Density-matrix bounds for cis-diazene (HNNH) as the N1–N2 bond stretches, (8e, 8o)

The model geometry is planar C2v, with these bond lengths in Å: N1–N2 1.23; N1–H1, N2–H2 1.04. Angle: H1–N1–N2 113°. Dihedral: H1–N1–N2–H2 0°. From there N1–N2 is set to r = 1, 1.23, 1.5, 1.8, 2.1, 2.5 and 3.1 Å, the pieces moving rigidly. At each point H is the Coulomb Hamiltonian of 8 electrons in the 8 natural orbitals of a ¹A₁ CASSCF/cc-pVDZ solution, with 4 inner orbitals (2 a₁, 2 b₂) kept full. This finite model is defined by its integrals in double precision, and its lower bounds say nothing about the continuum.

Orbitals at 1.23 Å (C2v labels; main atomic weights):
1 (a₁): mixed; N 2p 72%, N 2s 14%
2 (a₁): σ(N–H, N–N); N 2p 77%, H 1s 21%
3 (b₂): σ(N–H); N 2p 50%, H 1s 44%
4 (b₁): π(N1–N2); N 2p 99%
5 (a₂): π*(N1–N2); N 2p 99%
6 (b₂): σ*(N–H, N–N); N 2p 34%, H 1s 33%
7 (a₁): σ*(N–H); H 1s 58%, N 2p 22%
8 (b₂): σ*(N1–N2); N 2p 69%, H 1s 20%

E(r) is H's lowest singlet eigenvalue, in millihartree (mEh) from −109.995 hartree. The correlation energy will mean its depth below the restricted Hartree–Fock solution of H that is reached from Φ, the closed-shell determinant of these orbitals with most weight in that state. How do the lower bounds hold up along this path, and do MP2 or coupled cluster fall below them?

Energy bounds are rounded outwards (lower ones down, upper ones up), and MP2, CCSD and CCSD(T) energies towards E. The bounds' gaps, and the percentages that follow, come from the printed numbers.

⟨H⟩ is linear in the one- and two-electron density matrices (the moments), so its minimum under conditions that every state obeys is a lower bound, here certified in interval arithmetic. The minimizing moments are called the optimum. With annihilators a, occupations n = a†a and their total N, ⟨B†B⟩ ≥ 0 for any linear combination B of monomials aa (D), a†a† (Q) or a†a (G). For aaa (T1) or a†aa (T2), the three-electron terms cancel in ⟨B†B + BB†⟩ ≥ 0. The moments are spin-invariant, and obey the sum rules ⟨X(N − 8)⟩ = ⟨XS_z⟩ = 0 for X = 1 or a†a.

Full CI gives the trial state Ψ (¹A₁), which is numerically exact, so the gaps below are the lower bounds' own slack.
r | natural occupations | weight of Φ | correlation energy | E ≤
1 Å | 1.99 1.98 1.97 1.96 0.04 0.03 0.02 0.01 | 0.95 | 106 | 25.444
1.23 Å | 1.98 1.97 1.97 1.92 0.08 0.03 0.02 0.02 | 0.93 | 136 | −135.973
1.5 Å | 1.98 1.97 1.95 1.82 0.18 0.05 0.03 0.02 | 0.86 | 183 | −94.447
1.8 Å | 1.97 1.97 1.86 1.61 0.39 0.14 0.03 0.03 | 0.73 | 250 | −20.848
2.1 Å | 1.97 1.97 1.65 1.33 0.67 0.35 0.03 0.03 | 0.53 | 334 | 18.775
2.5 Å | 1.97 1.97 1.33 1.10 0.90 0.67 0.03 0.03 | 0.32 | 448 | 29.900
3.1 Å | 1.97 1.97 1.12 1.02 0.98 0.88 0.03 0.03 | 0.22 | 556 | 30.170

Lower bounds, with each gap as a share of the correlation energy:
r | DQ | DQG | DQG+T1 | DQG+T1+T2
1 Å | −455 (453%) | 14.39 (10%) | 22.64 (2.6%) | 25.193 (0.24%)
1.23 Å | −1096 (706%) | −147.11 (8.2%) | −139.37 (2.5%) | −136.451 (0.35%)
1.5 Å | −1837 (952%) | −108.86 (7.9%) | −99.62 (2.8%) | −95.518 (0.59%)
1.8 Å | −2322 (920%) | −39.06 (7.3%) | −27.05 (2.5%) | −22.824 (0.79%)
2.1 Å | −2653 (800%) | 3.57 (4.6%) | 14.35 (1.3%) | 17.153 (0.49%)
2.5 Å | −2976 (671%) | 18.55 (2.5%) | 28.003 (0.42%) | 29.482 (0.093%)
3.1 Å | −3328 (604%) | 23.92 (1.1%) | 29.342 (0.15%) | 30.118 (0.0094%)
mean seconds | 0.09 | 0.2 | 0.4 | 2.1

Next is the DQG optimum, uncertified. An eigenvalue is the least value of a condition's mean square over B with coefficients of norm 1 (– if above −10⁻⁵).
r | DQG gap | largest difference from Ψ's occupations | T1 eigenvalue | T2 eigenvalue | gap closed by T1
1 Å | 11.054 | 0.0062 | −0.0047 | −0.0068 | 75%
1.23 Å | 11.137 | 0.011 | −0.0046 | −0.0077 | 69%
1.5 Å | 14.413 | 0.020 | −0.0091 | −0.015 | 64%
1.8 Å | 18.212 | 0.022 | −0.020 | −0.033 | 66%
2.1 Å | 15.205 | 0.025 | −0.034 | −0.054 | 71%
2.5 Å | 11.35 | 0.064 | −0.054 | −0.091 | 83%
3.1 Å | 6.25 | 0.063 | −0.051 | −0.087 | 87%

At 1.23 Å, Ψ has the leading weights |22220000⟩ 0.926, |22202000⟩ 0.031, |21211001⟩ 0.0066 (digits are occupations of that point's natural orbitals, in order). The DQG optimum violates T1, for example on orbitals 2 [σ(N–H, N–N)], 7 [σ*(N–H)] and 8 [σ*(N1–N2)]. For B = a₈↑a₇↑a₂↑ (braces are anticommutators), {B†, B} = n₂↑n₇↑n₈↑ + (1−n₂↑)(1−n₇↑)(1−n₈↑) = 1 − n₂↑ − n₇↑ − n₈↑ + n₂↑n₇↑ + n₂↑n₈↑ + n₇↑n₈↑ has the mean 0.002 in Ψ, but −0.002 in that optimum. Alone, this inequality gives E ≥ −147.00, closing 1.0% of the gap.

That optimum also violates T2, for example on orbitals 2 [σ(N–H, N–N)], 3 [σ(N–H)] and 8 [σ*(N1–N2)]. Take B₁ = a†₂↓a₈↑a₃↑ and B₂ = a†₃↓a₈↑a₂↑.
rounded mean of | Ψ | DQG
{B₁†, B₁} = (1−n₂↓)n₃↑n₈↑ + n₂↓(1−n₃↑)(1−n₈↑) = n₂↓ − n₂↓n₃↑ − n₂↓n₈↑ + n₃↑n₈↑ | 0.0118 | 0.0120
{B₂†, B₂} = n₂↑(1−n₃↓)n₈↑ + (1−n₂↑)n₃↓(1−n₈↑) | 0.0040 | −0.0002
{B₁†, B₂} = −[n₈↑ + (1−n₈↑)]a†₃↑a†₃↓a₂↓a₂↑ = −a†₃↑a†₃↓a₂↓a₂↑ | −0.0034 | −0.0037
The last column's −0.0002 for B₂ is already impossible, and the cross term makes it worse. For B = B₁ + 3B₂, ⟨B†B + BB†⟩ = 0.0120 − 9×0.0002 − 6×0.0037 = −0.0120, against 0.0274 in Ψ. Alone, this 2×2 block gains next to nothing.

At 1.8 Å, where the DQG gap is largest in mEh, Ψ has the leading weights |22220000⟩ 0.734, |22202000⟩ 0.151, |22111100⟩ 0.037. The DQG optimum violates T2, for example on orbitals 3 [σ(N1–N2)], 4 [π(N1–N2)], 5 [π*(N1–N2)] and 6 [σ*(N1–N2)]. Take B₁ = a†₆↓a₅↓a₅↑ and B₂ = a†₃↓a₅↓a₄↑.
rounded mean of | Ψ | DQG
{B₁†, B₁} = n₅↑n₅↓(1−n₆↓) + (1−n₅↑)(1−n₅↓)n₆↓ = n₆↓ + n₅↑n₅↓ − n₅↑n₆↓ − n₅↓n₆↓ | 0.188 | 0.199
{B₂†, B₂} = (1−n₃↓)n₄↑n₅↓ + n₃↓(1−n₄↑)(1−n₅↓) | 0.003 | −0.002
{B₁†, B₂} = [n₅↓ + (1−n₅↓)]a†₃↓a†₅↑a₆↓a₄↑ = a†₃↓a†₅↑a₆↓a₄↑ | −0.012 | −0.037
The last column's −0.002 for B₂ is already impossible, and the cross term makes it worse. For B = B₁ + 4B₂, ⟨B†B + BB†⟩ = 0.199 − 16×0.002 − 8×0.037 = −0.129, against 0.140 in Ψ. Alone, this 2×2 block gives E ≥ −38.40, closing 3.6% of the gap.

That optimum also violates T1, for example on orbitals 3 [σ(N1–N2)], 4 [π(N1–N2)], 5 [π*(N1–N2)] and 6 [σ*(N1–N2)]. Take B₁ = a₆↑a₄↓a₄↑ and B₂ = a₅↓a₄↑a₃↑.
rounded mean of | Ψ | DQG
{B₁†, B₁} = n₄↑n₄↓n₆↑ + (1−n₄↑)(1−n₄↓)(1−n₆↑) = 1 − n₄↑ − n₄↓ − n₆↑ + n₄↑n₄↓ + n₄↑n₆↑ + n₄↓n₆↑ | 0.187 | 0.198
{B₂†, B₂} = n₃↑n₄↑n₅↓ + (1−n₃↑)(1−n₄↑)(1−n₅↓) | 0.002 | −0.002
{B₁†, B₂} = −[n₄↑ + (1−n₄↑)]a†₄↓a†₆↑a₅↓a₃↑ = −a†₄↓a†₆↑a₅↓a₃↑ | 0.012 | 0.037
The last column's −0.002 for B₂ is already impossible, and the cross term makes it worse. For B = B₁ − 4B₂, ⟨B†B + BB†⟩ = 0.198 − 16×0.002 − 8×0.037 = −0.130, against 0.123 in Ψ. Alone, this 2×2 block gives E ≥ −38.59, closing 2.6% of the gap.

At 3.1 Å, Ψ has the leading weights |22111100⟩ 0.234, |22220000⟩ 0.219, |22202000⟩ 0.204. The DQG optimum violates T2, for example on orbitals 3 [σ(N1–N2)], 4 [π(N1–N2)], 5 [π*(N1–N2)] and 6 [σ*(N1–N2)]. Take B₁ = a†₆↓a₄↑a₃↑ and B₂ = a†₄↓a₅↑a₄↑.
rounded mean of | Ψ | DQG
{B₁†, B₁} = n₃↑n₄↑(1−n₆↓) + (1−n₃↑)(1−n₄↑)n₆↓ = n₆↓ + n₃↑n₄↑ − n₃↑n₆↓ − n₄↑n₆↓ | 0.382 | 0.491
{B₂†, B₂} = n₄↑(1−n₄↓)n₅↑ + (1−n₄↑)n₄↓(1−n₅↑) | 0.163 | 0.028
{B₁†, B₂} = [n₄↑ + (1−n₄↑)]a†₃↑a†₄↓a₆↓a₅↑ = a†₃↑a†₄↓a₆↓a₅↑ | 0.246 | 0.185
In the last column the cross term's size exceeds the Cauchy–Schwarz limit √(0.491×0.028) = 0.117. For B = B₁ − 2B₂, ⟨B†B + BB†⟩ = 0.491 + 4×0.028 − 4×0.185 = −0.137, against 0.050 in Ψ. Alone, this 2×2 block, the better of two tried, gives E ≥ 24.03, closing 1.8% of the gap.

MP2, CCSD (iterated from the CISD amplitudes) and CCSD(T) are floating-point values for the same H, on the restricted Hartree–Fock solution that Φ relaxes to. A value below a lower bound is marked with the first rung that shows it. A ? means that the printed bounds do not decide. Unmarked values lie above E.
r | HOMO–LUMO gap (hartree) | MP2 | CCSD | CCSD(T)
1 Å | 0.98 | 47.0 | 25.88 | 25.640
1.23 Å | 0.76 | −112.8 | −135.01 | −135.31
1.5 Å | 0.54 | −73.4 | −91.5 | −92.0
1.8 Å | 0.39 | −13.4 | −14.0 | −14.6
2.1 Å | 0.30 | −4.4 < DQG | 18.691 ? | 18.03 ?
2.5 Å | 0.23 | −81.0 < DQG | 6.0 < DQG | 5.5 < DQG
3.1 Å | 0.17 | −318.7 < DQG | −6.2 < DQG | −6.4 < DQG
MP2 is below this H's exact energy at 2.1 Å, 2.5 Å and 3.1 Å, at 3.1 Å by at least 30.118 − (−318.7) = 348.818 mEh (63% of the correlation energy). CCSD is below this H's exact energy at 2.5 Å and 3.1 Å, at 3.1 Å by at least 30.118 − (−6.2) = 36.318 mEh (6.5% of the correlation energy). CCSD(T) is below this H's exact energy at 2.5 Å and 3.1 Å, at 3.1 Å by at least 30.118 − (−6.4) = 36.518 mEh (6.6% of the correlation energy).

One point's lower bound and another's upper bound enclose E(3.1 Å) − E(1.23 Å), which the trial energies put at 166.143.
conditions | at least | at most | width over that
DQG | 23.92 − (−135.973) = 159.893 | 30.170 − (−147.11) = 177.28 | 10%
DQG+T1 | 29.342 − (−135.973) = 165.315 | 30.170 − (−139.37) = 169.54 | 2.5%
DQG+T1+T2 | 30.118 − (−135.973) = 166.091 | 30.170 − (−136.451) = 166.621 | 0.32%
DQG proves that 1.23 Å is the lowest of these points in this orbital space, whereas DQ cannot rule out 1 Å, 1.5 Å, 1.8 Å, 2.1 Å, 2.5 Å or 3.1 Å.